How many s, p, d, f and g electrons does At²³⁺ have?

The astatine ion At²³⁺ has 62 electrons and a fixed nucleus, with H = Σᵢ(−½∇ᵢ² − 85/rᵢ) + W (continuum, nonrelativistic, atomic units), where W sums 1/rᵢⱼ over 1891 pairs. Let n count the electrons with orbital angular momentum l. Bound ⟨n⟩ in an exact ground state, of energy E.

Bounds are rounded outwards (lower ones down, upper ones up). The gap and percentages come from the printed numbers.

The Hartree–Fock determinant [Kr] 4d¹⁰ 4f¹⁴ 5s² ¹S gives E ≤ −21061. So for any number t, a lower bound L on H + tn gives, in the ground state, t⟨n⟩ ≥ L − E ≥ L + 21061. Smearing the 62 electrons to Gaussians of width s lowers their repulsion, and their difference from a screening charge (charges q shaped like exp(−r²/a²)) has a positive Coulomb energy. Dropping that square gives Onsager's inequality W ≥ Σᵢu(rᵢ) − D, with u(r) = maxₛ[Σq erf(r/√(a² + s²))/r − 1/(√(2π)s)] and D = ΣΣqq′/√(π(a² + a′²)). That leaves independent electrons, whose lowest levels we add up. At t = 0, (q, a) = (1.7, 0.017), (6.3, 0.051), (16.5, 0.13), (36.9, 0.35) gives D ≤ 6855.65 (the unrounded sum of self-energies near 67.8, 310, 835, 1552 and cross terms near 225, 241, 202, 840, 742, 1840). At a few radii, with one term for each Gaussian and the smeared electron's self-energy last, adding the terms as rounded:

r | best s | u(r) | screened charge 85 − ru
0.01 | 0.012 | 86 + 134 + 142 + 119 − 33 = 448 | 80.5
0.03 | 0.018 | 52 + 119 + 139 + 119 − 22 = 407 | 72.8
0.1 | 0.037 | 17.0 + 61.4 + 116.3 + 115.2 − 10.8 = 299.1 | 55.1
0.3 | 0.089 | 5.7 + 21.0 + 54.6 + 93.5 − 4.5 = 170.3 | 33.9
1 | 0.37 | 1.70 + 6.30 + 16.49 + 36.70 − 1.08 = 60.11 | 24.9

Lower bounds on the filled levels of −½∇² − 85/r + u are 1s² −3180.73, 2s² −564.31, 2p⁶ −547.00, 3s² −155.09, 3p⁶ −146.40, 3d¹⁰ −129.69, 4s² −52.82, 4p⁶ −48.83, 4d¹⁰ −41.28, 4f¹⁴ −30.88, 5s² −24.95, so E ≥ −14551.20 − 6855.65 ≥ −21407. That gap, 346 or 1.6% of the upper bound's size, gets divided by t, so t can't be small, while a large t distorts the atom.

The term tn shifts every level of one l by t, so t > 0 bounds the count from below and t < 0 from above. Each time the screening is refitted and the levels are refilled. An l that the determinant leaves empty is only lowered. The table has the best t tried from a round series, and, if that gives information, a smaller and a larger one.

l | t | L | count
s | 200 | −20275 | ≥ 3.9
s | 500 | −19075 | ≥ 3.9
s | 1000 | −17961 | ≥ 3.1
s | −20 | −21614 | ≤ 27.7
s | −50 | −22132 | ≤ 21.5
s | −100 | −23648 | ≤ 25.9
p | 70 | −20388 | ≥ 9.6
p | 150 | −19506 | ≥ 10.3
p | 300 | −18606 | ≥ 8.1
p | −20 | −21851 | ≤ 39.5
p | −50 | −22811 | ≤ 35.0
p | −100 | −24995 | ≤ 39.4
d | 50 | −20678 | ≥ 7.6
d | 100 | −20178 | ≥ 8.8
d | 200 | −19842 | ≥ 6.0
d | −20 | −21896 | ≤ 41.8
d | −50 | −22943 | ≤ 37.7
d | −100 | −25104 | ≤ 40.5
f | 3000 | −21227 | ≥ −0.1 (no information)
f | −20 | −21710 | ≤ 32.5
f | −50 | −22453 | ≤ 27.9
f | −100 | −24147 | ≤ 30.9
g | −15 | −21413 | ≤ 23.5
g | −30 | −21547 | ≤ 16.2
g | −70 | −22527 | ≤ 21.0

With the s levels raised by 500, (q, a) = (3, 0.022), (11.8, 0.078), (23.5, 0.22), (23.4, 0.46) gives D ≤ 6601.56 and, per electron, the lower bounds 1s² −2687.58, 2p⁶ −553.81, 3p⁶ −151.66, 3d¹⁰ −135.30, 2s² −71.01, 4p⁶ −51.67, 4d¹⁰ −44.16, 4f¹⁴ −33.90, 5p⁶ −24.00, so H + tn ≥ −12473.22 − 6601.56 ≥ −19075. Compared with t = 0, the filling has 6 more in 5p, with 2 fewer in 3s, 2 fewer in 4s and 2 fewer in 5s. Hence the s count is ≥ (−19075 + 21061)/500 ≥ 3.9.

With the p levels lowered by 50, (q, a) = (4, 0.026), (16.5, 0.096), (24.3, 0.29), (16.4, 1) gives D ≤ 5712.84 and, per electron, the lower bounds 1s² −3204.09, 2p⁶ −620.69, 2s² −588.41, 3p⁶ −220.33, 3s² −178.97, 3d¹⁰ −153.90, 4p⁶ −116.08, 5p⁶ −81.62, 4s² −70.03, 6p⁶ −67.64, 7p⁶ −61.20, 4d⁸ −58.83, so H + tn ≥ −17098.00 − 5712.84 ≥ −22811. Compared with t = 0, the filling has 6 more in 5p, 6 more in 6p and 6 more in 7p, with 2 fewer in 4d, 14 fewer in 4f and 2 fewer in 5s. Hence the p count is ≤ (−22811 + 21061)/(−50) ≤ 35.0.

With the d levels lowered by 50, (q, a) = (3.2, 0.023), (14.5, 0.085), (22, 0.24), (21.6, 0.78) gives D ≤ 5752.81 and, per electron, the lower bounds 1s² −3204.07, 2s² −587.86, 2p⁶ −570.39, 3d¹⁰ −203.30, 3s² −178.35, 3p⁶ −169.77, 4d¹⁰ −108.09, 5d¹⁰ −77.20, 4s² −69.31, 4p⁶ −65.37, 6d⁶ −65.28, so H + tn ≥ −17189.94 − 5752.81 ≥ −22943. Compared with t = 0, the filling has 10 more in 5d and 6 more in 6d, with 14 fewer in 4f and 2 fewer in 5s. Hence the d count is ≤ (−22943 + 21061)/(−50) ≤ 37.7.

Taking the best rows, and that each count lies between 0 and 62:

l | determinant | certified
s | 2 + 2 + 2 + 2 + 2 | 3.9 to 21.5
p | 6 + 6 + 6 | 10.3 to 35.0
d | 10 + 10 | 8.8 to 37.7
f | 14 | 0.0 to 27.9
g | 0 | 0.0 to 16.2

The lower bounds account for 23.0 of the 62 electrons, or 37%. The table shows a positive mean count for s, p and d, and leaves that open for f and g.